Three-index conditions on a few orbitals: BS at 2.7 Å, (7e, 7o)

The bond is stretched from 1.61 to 2.7 Å. H is the Coulomb Hamiltonian of 7 electrons in the 7 natural orbitals of a ²B₁ CASSCF/cc-pVDZ solution, with 7 inner orbitals (5 a₁, 1 b₁, 1 b₂) kept full. This finite model is defined by its integrals in double precision, and its lower bounds say nothing about the continuum.

Orbitals (C2v labels; main atomic weights):
1 (b₂): S 3pπ
2 (a₁): σ; B 2s 67%, S 3p 28%
3 (a₁): nonbonding σ; S 3p 42%, B 2s 30%
4 (b₁): S 3pπ
5 (a₁): σ*; B 2p 67%, S 3p 29%
6 (b₂), 7 (b₁): B 2pπ

The determinant Φ with occupations |2221000⟩ and unpaired spins up lies at −422.0203 hartree. E is H's lowest doublet eigenvalue, in millihartree (mEh) from there, and −E will be called the correlation energy. On which orbitals must T1 and T2′ be imposed to mend the DQG lower bound?

Energy bounds are rounded outwards (lower ones down, upper ones up). The gaps and percentages that follow come from the printed numbers.

⟨H⟩ is linear in the one- and two-electron density matrices (the moments), so its minimum under conditions that every state obeys is a lower bound, here certified in interval arithmetic. The minimizing moments are called the optimum. With annihilators a, occupations n = a†a and their total N, ⟨B†B⟩ ≥ 0 for any linear combination B of monomials aa (D), a†a† (Q) or a†a (G). For aaa (T1) or a†aa (T2), the three-electron terms cancel in ⟨B†B + BB†⟩ ≥ 0. T2′ is ⟨B†B + CC†⟩ ≥ 0, where C is of type a†aa and B adds single annihilators to it. With S_z = S = 1/2, the sum rules are ⟨X(N↑ − 4)⟩ = ⟨X(N↓ − 3)⟩ = ⟨XS₊⟩ = 0 for X = 1 or a†a.

Full CI (196 ²B₁ functions) gives a state Ψ with the leading weights |2221000⟩ 0.844, |2201200⟩ 0.028, |1211110⟩ 0.021, |2111002⟩ 0.014, |2211100⟩ 0.012, |2111020⟩ 0.0094 and occupations 1.953, 1.907, 1.834, 0.998, 0.149, 0.092, 0.067. Another doublet lies only about 4.9 mEh higher, so an optimum may resemble a mixture of states more than Ψ. Ψ proves E ≤ −82.588 and is numerically exact, so a lower bound's gap to that is its own slack. DQG gives E ≥ −103.9 in 0.2 s, a gap of 21.312 mEh, or 26% of the correlation energy.

Restricted to k orbitals, T1 and T2′ are matrices with one row for each operator, or C(2k,3) + 2k C(2k,2) + 2k rows. The DQG optimum, with (uncertified) occupations 1.673, 1.857, 1.773, 1.228, 0.161, 0.170, 0.139, violates them by over 10⁻⁵ on 4 of the 21 pairs, 24 of the 35 triples and 34 of the 35 quadruples of orbitals. An eigenvalue is the least value of a condition's mean square over B with coefficients of norm 1. Each line below adds the conditions on one of the most violated sets to DQG, or on all sets of a size at once, as separate matrices.
orbitals | rows | lowest eigenvalue | E ≥ | DQG gap closed
{1,6} | 32 | −0.0075 | −103.8 | 0.5%
{2,3} | 32 | −0.0022 | −103.8 | 0.5%
{2,3,5} | 116 | −0.032 | −100.91 | 14%
{4,6,7} | 116 | −0.016 | −103.8 | 0.5%
{1,6,7} | 116 | −0.014 | −103.8 | 0.5%
{2,3,5,7} | 288 | −0.034 | −99.83 | 19%
{2,3,5,6} | 288 | −0.034 | −99.99 | 18%
{1,2,3,5} | 288 | −0.034 | −100.61 | 15%
{2,3,4,5} | 288 | −0.033 | −100.55 | 16%
all pairs | 672 | – | −103.8 | 0.5%
all triples | 4060 | – | −99.66 | 20%

Now grow the best of those quadruples, 2 [σ], 3 [nonbonding σ], 5 [σ*] and 7 [B 2pπ], by adding each time the orbital that exposes the lowest eigenvalue. The DQG optimum violates T1 on the set. Take B₁ = a₃↓a₃↑a₂↓, B₂ = a₅↓a₅↑a₃↓ and B₃ = a₅↓a₅↑a₂↓ (braces are anticommutators).
rounded mean of | Ψ | DQG
{B₁†, B₁} = n₂↓n₃↑n₃↓ + (1−n₂↓)(1−n₃↑)(1−n₃↓) = 1 − n₂↓ − n₃↑ − n₃↓ + n₂↓n₃↑ + n₂↓n₃↓ + n₃↑n₃↓ | 0.857 | 0.857
{B₂†, B₂} = n₃↓n₅↑n₅↓ + (1−n₃↓)(1−n₅↑)(1−n₅↓) | 0.038 | 0.056
{B₃†, B₃} = n₂↓n₅↑n₅↓ + (1−n₂↓)(1−n₅↑)(1−n₅↓) | 0.061 | 0.031
{B₁†, B₂} = [n₃↓ + (1−n₃↓)]a†₂↓a†₃↑a₅↓a₅↑ = a†₂↓a†₃↑a₅↓a₅↑ | 0.058 | 0.027
{B₁†, B₃} = [n₂↓ + (1−n₂↓)]a†₃↑a†₃↓a₅↓a₅↑ = a†₃↑a†₃↓a₅↓a₅↑ | −0.157 | −0.157
{B₂†, B₃} = [n₅↑n₅↓ − (1−n₅↑)(1−n₅↓)]a†₃↓a₂↓ = −(1 − n₅↑ − n₅↓)a†₃↓a₂↓ | −0.042 | −0.031
For B = B₁ + 2B₂ + 5B₃, the last column gives ⟨B†B + BB†⟩ = 0.857 + 4×0.056 + 25×0.031 + 4×0.027 − 10×0.157 − 20×0.031 = −0.226, against 0.356 in Ψ.
The DQG optimum violates T2′ on the set. Take B₁ = a†₅↓a₅↑a₂↑ and B₂ = a†₂↓a₃↑a₂↑.
rounded mean of | Ψ | DQG
{B₁†, B₁} = n₂↑n₅↑(1−n₅↓) + (1−n₂↑)(1−n₅↑)n₅↓ = n₅↓ + n₂↑n₅↑ − n₂↑n₅↓ − n₅↑n₅↓ | 0.022 | 0.018
{B₂†, B₂} = n₂↑(1−n₂↓)n₃↑ + (1−n₂↑)n₂↓(1−n₃↑) | 0.006 | 0.001
{B₁†, B₂} = [n₂↑ + (1−n₂↑)]a†₂↓a†₅↑a₅↓a₃↑ = a†₂↓a†₅↑a₅↓a₃↑ | −0.005 | −0.013
In the last column the cross term's size exceeds the Cauchy–Schwarz limit √(0.018×0.001) = 0.004. For B = B₁ + 2B₂, ⟨B†B + BB†⟩ = 0.018 + 4×0.001 − 4×0.013 = −0.030, against 0.026 in Ψ. With 288 rows on {2,3,5,7} (0.3 s), E ≥ −99.83: 19% of the DQG gap is closed.

Adding orbital 1, 4 or 6 would expose an eigenvalue of −0.013, −0.024 or −0.020, so 4 [S 3pπ] is next. The previous optimum violates T1 on the enlarged set. Take B₁ = a₅↑a₄↑a₂↓ and B₂ = a₇↑a₄↓a₄↑.
rounded mean of | Ψ | optimum
{B₁†, B₁} = n₂↓n₄↑n₅↑ + (1−n₂↓)(1−n₄↑)(1−n₅↑) = 1 − n₂↓ − n₄↑ − n₅↑ + n₂↓n₄↑ + n₂↓n₅↑ + n₄↑n₅↑ | 0.049 | 0.049
{B₂†, B₂} = n₄↑n₄↓n₇↑ + (1−n₄↑)(1−n₄↓)(1−n₇↑) | 0.001 | −0.001
{B₁†, B₂} = −[n₄↑ + (1−n₄↑)]a†₂↓a†₅↑a₇↑a₄↓ = −a†₂↓a†₅↑a₇↑a₄↓ | 0.000 | −0.020
The last column's −0.001 for B₂ is already impossible, and the cross term makes it worse. For B = B₁ + 2B₂, ⟨B†B + BB†⟩ = 0.049 − 4×0.001 − 4×0.020 = −0.035, against 0.053 in Ψ.
The previous optimum violates T2′ on the enlarged set. Take B₁ = a†₇↑a₃↓a₂↓, B₂ = a†₂↑a₇↓a₂↓ and B₃ = a†₇↑a₇↓a₄↓.
rounded mean of | Ψ | optimum
{B₁†, B₁} = n₂↓n₃↓(1−n₇↑) + (1−n₂↓)(1−n₃↓)n₇↑ = n₇↑ + n₂↓n₃↓ − n₂↓n₇↑ − n₃↓n₇↑ | 0.8666 | 0.8374
{B₂†, B₂} = (1−n₂↑)n₂↓n₇↓ + n₂↑(1−n₂↓)(1−n₇↓) | 0.0244 | 0.0279
{B₃†, B₃} = n₄↓(1−n₇↑)n₇↓ + (1−n₄↓)n₇↑(1−n₇↓) | 0.0025 | 0.0031
{B₁†, B₂} = −[n₂↓ + (1−n₂↓)]a†₂↑a†₃↓a₇↓a₇↑ = −a†₂↑a†₃↓a₇↓a₇↑ | −0.0842 | −0.0890
{B₁†, B₃} = [(1−n₇↑) + n₇↑]a†₂↓a†₃↓a₇↓a₄↓ = a†₂↓a†₃↓a₇↓a₄↓ | 0.0059 | 0.0243
{B₂†, B₃} = [n₇↓ + (1−n₇↓)]a†₂↓a†₇↑a₄↓a₂↑ = a†₂↓a†₇↑a₄↓a₂↑ | −0.0011 | 0.0073
For B = B₁ + 4B₂ − 9B₃, the last column gives ⟨B†B + BB†⟩ = 0.8374 + 16×0.0279 + 81×0.0031 − 8×0.0890 − 18×0.0243 − 72×0.0073 = −0.1401, against 0.7589 in Ψ. With 580 rows on {2,3,4,5,7} (0.7 s), E ≥ −97.92: 28% of the DQG gap is closed.

Adding orbital 1 or 6 would expose an eigenvalue of −0.019 or −0.023, so 6 [B 2pπ] is next. The previous optimum violates T1 on the enlarged set. Take B₁ = a₇↓a₆↑a₃↓ and B₂ = a₇↓a₆↑a₂↓.
rounded mean of | Ψ | optimum
{B₁†, B₁} = n₃↓n₆↑n₇↓ + (1−n₃↓)(1−n₆↑)(1−n₇↓) = 1 − n₃↓ − n₆↑ − n₇↓ + n₃↓n₆↑ + n₃↓n₇↓ + n₆↑n₇↓ | 0.053 | 0.059
{B₂†, B₂} = n₂↓n₆↑n₇↓ + (1−n₂↓)(1−n₆↑)(1−n₇↓) | 0.017 | 0.006
{B₁†, B₂} = [n₆↑n₇↓ − (1−n₆↑)(1−n₇↓)]a†₃↓a₂↓ = −(1 − n₆↑ − n₇↓)a†₃↓a₂↓ | 0.025 | 0.031
In the last column the cross term's size exceeds the Cauchy–Schwarz limit √(0.059×0.006) = 0.019. For B = B₁ − 2B₂, ⟨B†B + BB†⟩ = 0.059 + 4×0.006 − 4×0.031 = −0.041, against 0.021 in Ψ.
The previous optimum violates T2′ on the enlarged set. Take B₁ = a†₇↑a₆↓a₄↓ and B₂ = a†₆↑a₇↓a₄↓.
rounded mean of | Ψ | optimum
{B₁†, B₁} = n₄↓n₆↓(1−n₇↑) + (1−n₄↓)(1−n₆↓)n₇↑ = n₇↑ + n₄↓n₆↓ − n₄↓n₇↑ − n₆↓n₇↑ | 0.033 | 0.073
{B₂†, B₂} = n₄↓(1−n₆↑)n₇↓ + (1−n₄↓)n₆↑(1−n₇↓) | 0.038 | 0.000
{B₁†, B₂} = −[n₄↓ + (1−n₄↓)]a†₆↑a†₆↓a₇↓a₇↑ = −a†₆↑a†₆↓a₇↓a₇↑ | −0.026 | −0.036
In the last column B₂ has a mean square of about zero, which by Cauchy–Schwarz leaves no room for such a cross term. For B = B₁ + 2B₂, ⟨B†B + BB†⟩ = 0.073 + 4×0.000 − 4×0.036 = −0.071, against 0.081 in Ψ. With 1,024 rows on {2,3,4,5,6,7} (1.1 s), E ≥ −94.06: 46% of the DQG gap is closed.

Orbital 1 [S 3pπ] comes last. With 1,652 rows on {1,2,3,4,5,6,7} (2.6 s), E ≥ −83.895: 94% of the DQG gap is closed, and 1.307 mEh (1.6% of the correlation energy) is left.

Leaving one orbital out loses part of the full gain, from DQG to T1 and T2′ on all orbitals:
orbital | occupation in Ψ | E ≥ | share of the full gain lost
1 [S 3pπ] | 1.953 | −94.06 | 51%
2 [σ] | 1.907 | −100.70 | 84%
3 [nonbonding σ] | 1.834 | −101.53 | 88%
4 [S 3pπ] | 0.998 | −90.60 | 34%
5 [σ*] | 0.149 | −98.14 | 71%
6 [B 2pπ] | 0.092 | −96.73 | 64%
7 [B 2pπ] | 0.067 | −94.26 | 52%